Bose–Hubbard model on the sodalite net at fixed chemical potential: moment bootstrap

Each site of the infinite sodalite net (the corners and edges of space-filling truncated octahedra) holds any number of bosons, n = b†b. A site has 4 neighbours.
H = −Σ_⟨ij⟩ (b_i†b_j + h.c.) + (3/2) Σ n_i(n_i − 1) − ½ Σ n_i.
Bound e, the lowest energy per site over all particle numbers.

Bounds and proved ranges are rounded outwards (lower ends down, upper ends up). Gaps come from the rounded bounds.

For a first lower bound, dropping (b_i − b_j)†(b_i − b_j) ≥ 0 from every bond leaves (3/2)n(n − 1) − (9/2)n on each site. For n = 0, 1, 2, … this convex function starts 0, −9/2, −6, −9/2, 0, so e ≥ −6.

Trial states give the upper bounds −4.072 from a mean-field product with ⟨n⟩ = 1.73 and |⟨b⟩| = 1.27; −4.108 from a product of clusters of 4 sites.

The bootstrap works with the moments of a large periodic lattice's ground state, which stays a ground state when averaged over the space group, complex conjugation and the global phase. Let 1 be a neighbour of site 0, and average over the choices. Then
e = −½⟨n⟩ + (3/2)⟨b†²b²⟩ − 4⟨b₀†b₁⟩.
Minimizing this under constraints that the ground state obeys gives a lower bound. For any operators O, the matrix ⟨O†O′⟩ is positive (positivity), and ⟨[H, O]⟩ = 0 (stationarity). As no O can lower the energy, the matrix G(O, O′) = ½⟨O†[H, O′] + O′†[H, O]⟩ is positive too (stability). For example,
G(b, b) = ½⟨n⟩ − 3⟨b†²b²⟩ + 4⟨b₀†b₁⟩
G(b†, b†) = −1/2 + (11/2)⟨n⟩ + 3⟨b†²b²⟩ − 4⟨b₀†b₁⟩
G(n, n) = 4⟨b₀†b₁⟩
G(b², b²) = −2⟨b†²b²⟩ − 6⟨b†³b³⟩ + 8⟨b₀†²b₀b₁⟩
G(b†b², b†b²) = −(5/2)⟨b†²b²⟩ − (17/2)⟨b†³b³⟩ − 3⟨b†⁴b⁴⟩ + 8⟨b₀†²b₀b₁⟩ + 4⟨b₀†³b₀²b₁⟩
G(b†², b†²) = 4 + 44⟨n⟩ + 38⟨b†²b²⟩ + 6⟨b†³b³⟩ − 16⟨b₀†b₁⟩ − 8⟨b₀†²b₀b₁⟩
G(b, b†b²) = −(5/2)⟨b†²b²⟩ − 3⟨b†³b³⟩ + 4⟨b₀†²b₀b₁⟩

The first rung is positivity for the operators 1, b₀², b₀³, and b, b† and n on site 0 and its 4 neighbours. Later rungs add stationarity and stability, which grow with the moments in use, and these groups of operators with their adjoints (not counting any that the first rung has):
hops (8 operators): b_i†b_j, n_j on bonds at site 0
far (20 operators): b within two steps
two-step (32 operators): b_i†b_k for two-step paths that contain site 0
cubics (42 operators): b_i, n_i b_i, n_i b_j, b_i†b_j² on the hops' bonds
pairs (17 operators): b_i², b_i b_j there
quartics (25 operators): b_i†²b_i², b_i†²b_i b_j, n_i n_j there
integers: ⟨O†(n₀ − m)(n₀ − m − 1)O′⟩ is positive, for m = 0…3 and O of degree 2 or less
Each dual certificate is checked in interval arithmetic. Its residual is controlled by a priori bounds ⟨b†ᵏbᵏ⟩ ≤ 2.5, 3.8, 6.5, 13, … for k = 1, 2, …, which follow from G(bᵏ, bᵏ) ≥ 0.

Each row keeps the earlier constraints. Where there was a choice, the first column shows the gap that each candidate would leave, and the best was taken. Gaps to −4.108 are relative to the size of the best trial state's hopping energy, which is 6.48.
gap if added | added | moments | largest matrix | e ≥ | gap | seconds (other candidates excluded)
– | first rung | 9 | 6 | −6.001 | 29% | 0.03
– | stationarity and stability | 15 | 6 | −6.001 | 29% | 0.03
hops 6.2%, far 29%, two-step 13%, cubics 11%, pairs 29%, quartics 24%, integers 29% | hops | 54 | 14 | −4.511 | 6.2% | 0.06
far 6.2%, two-step 4.3%, cubics 4.4%, pairs 5.4%, quartics 4.3%, integers 6.2% | two-step | 150 | 46 | −4.387 | 4.3% | 0.2
far 4.0%, cubics 3.3%, pairs 3.6%, quartics 2.8%, integers 4.3% | quartics | 284 | 71 | −4.287 | 2.8% | 0.4
far 2.4%, cubics 2.6%, pairs 2.7%, integers 2.8% | far | 296 | 71 | −4.263 | 2.4% | 0.5
cubics 2.0%, pairs 2.4%, integers 2.4% | cubics | 507 | 71 | −4.238 | 2.0% | 2
pairs 2.0%, integers 2.0% | integers | 519 | 71 | −4.238 | 2.0% | 2
– | pairs | 519 | 71 | −4.238 | 2.0% | 2
The last rung has 55 stationarity equations. Its gap is 3.5% without stability, 3.3%* without quartics, 2.6% without two-step, 2.6% without far, 2.4% without cubics, 2.2% without hops, 2.1% without stationarity and still 2.0% without integers or without pairs. An asterisk means that the solver stalled short of the optimum, and the entry is the best that was certified with those constraints or some of them.

Some optimal moments of the first and last rungs follow. They are uncertified, and quantities at an optimum use their unrounded values. Extremizing a moment on the last rung, with the energy held below the best trial state's, proves a range for it. A dash marks a first-rung moment that isn't in e.
moment | first rung | last rung | proved range
⟨n⟩ | 2.00 | 1.76 | 1.65 to 1.83
⟨b†²b²⟩ | 2.00 | 2.20 | 1.91 to 2.38
⟨b₀†b₁⟩ | 2.00 | 1.66 | 1.53 to 1.72
⟨n₀n₁⟩ | – | 2.99 | 2.63 to 3.20
⟨b†³b³⟩ | – | 1.87 | 1.46 to 2.09
At the last optimum, G(b, b†b²)² ≤ G(b, b) G(b†b², b†b²) reads 1.33² ≤ 0.933 × 4.95. The density is strictly between 1 and 2, which excludes a Mott insulator of integer filling. In all, −4.238 ≤ e ≤ −4.108. Fitted to the last rung's moments, the operator A ≈ b₀ + 0.29n₀b₀ − 0.37 Σ_j b_j + 0.024n₀ Σ_j b_j − 0.02 Σ_j n_j b_j has ⟨A†A⟩ = 0.00066 before rounding, against 1.8 for its first term alone, so its square is a nearly tight constraint.

With stationarity, stability, hops, two-step and quartics added, at other chemical potentials:
coefficient of Σ n | e ≥ | trial state's e | ⟨n⟩
1 | −2.03 | −1.89 | 0.92 to 1.36
1/4 | −3.06 | −2.90 | 1.19 to 1.63
−5/4 | −5.72 | −5.52 | 1.73 to 2.16
−2 | −7.34 | −7.12 | 1.99 to 2.42